Four polarized electrons on a sphere around a monopole

Four polarized electrons move on a continuous sphere of radius R = 0.2 bohr, pierced evenly by eight flux quanta (all Landau levels, no Zeeman term). In units of R and ħ²/mR², and with kinetic momenta π, H = Σ½πᵢ² + ΣV over six pairs, with V = 0.2/r along the chord r. E is the lowest level with L = 8.

Bounds are rounded outwards (lower ones down, upper ones up). Gaps come from the printed numbers.

Shells l = 4, 5, 6, 7, … have energies 2, 7, 13, 20, … This symmetry first occurs in the configuration (4)⁴, and has 1, 7, 14, 7, 10, 30, 8, … multiplets at kinetic energies 8, 13, 18, 19, 23, 24, 26, … So r ≤ 2 gives E ≥ 8 + 6 × 0.1 = 8.6.

In Legendre polynomials 1/r = ΣPₖ and r = 4/3 − (4/5)P₁ − (4/21)P₂ − (4/45)P₃ − (4/77)P₄ − … By exchange symmetry and angular momentum J, that state and the first of some other symmetries have these numbers of pairs.
pair | J | ⟨1/r⟩ = ⟨P₀⟩ + ⟨P₁⟩ + … | ⟨r⟩ | L = 8 | L = 7 | L = 5 | L = 3
(4)², antisymmetric | 1 | 1 − 19/25 + 119/275 − 49/275 + 7/143 + … = 228/425 | 3024/1615 | 19/30 | 1/10 | 8/15 | 5/6
(4)², antisymmetric | 3 | 1 − 14/25 + 334/3025 + 191/3025 − 73/1573 + … ≈ 0.57654 | 1.7568 | 364/495 | 628/495 | 322/165 | 47/33
(4)², antisymmetric | 5 | 1 − 1/5 − 133/605 + 49/605 + 581/20449 + … ≈ 0.67882 | 1.5269 | 337/234 | 529/234 | 47/39 | 13/6
(4)², antisymmetric | 7 | 1 + 8/25 − 392/3025 − 392/3025 − 784/20449 + … ≈ 1.0171 | 1.1157 | 1369/429 | 339/143 | 991/429 | 52/33
For L = 8, first order is 8 + 0.2 × (0.3398 + 0.4240 + 0.9776 + 3.2457), so E ≤ 8.998. Bazley's V ≥ Π(ΠV⁻¹Π)⁻¹Π, with Π projecting on this configuration, puts 1/⟨r⟩ for ⟨1/r⟩, giving 8 + 0.2 × (0.3382 + 0.4186 + 0.9432 + 2.8602) ≈ 8.912. The untouched levels start at 13, so E ≥ 8.912.

Projecting V + c on all products under a kinetic cut leaves the others above cut − 6c. For example 1/(V + 5) ≈ 0.193 − 0.00658P₁ − 0.00600P₂ − 0.00553P₃ − … Against Rayleigh–Ritz there, relative to the Coulomb shift 0.994:
cut | multiplets | c | lower | upper | gap | time
18 | 8 | 1.5 | 8.9877 | 8.9953 | 0.76% | 30 ms
24 | 39 | 2.5 | 8.9916 | 8.9948 | 0.32% | 0.15 s
31 | 132 | 3.6 | 8.9931 | 8.9945 | 0.14% | 0.56 s
39 | 294 | 5 | 8.99369 | 8.99444 | 0.075% | 2.4 s
At the last cut c = 0 would give 8.98834. Altogether 8.99369 ≤ E ≤ 8.99444. In the trial state's main configurations, the projected (and trial) state has weight 1.000 (1.000) in (4)⁴, and its pairs average P₁ ≈ −0.032 (−0.032), P₂ ≈ −0.064 (−0.064) and P₃ ≈ −0.061 (−0.061).

The same method encloses those other symmetries' lowest levels.
symmetry | first in | first order | lowest level | against E
L = 7 | (4)⁴ | 8 + 0.2 × (0.0536 + 0.7314 + 1.5346 + 2.4112) ≈ 8.946 | [8.9429, 8.9440] | 0.04969 to 0.05154 below
L = 5 | (4)⁴ | 8 + 0.2 × (0.2861 + 1.1251 + 0.8181 + 2.3495) ≈ 8.916 | [8.9125, 8.9137] | 0.07999 to 0.08194 below
L = 3 | (4)⁴ | 8 + 0.2 × (0.4471 + 0.8211 + 1.4708 + 1.6027) ≈ 8.868 | [8.86655, 8.86742] | 0.12627 to 0.12789 below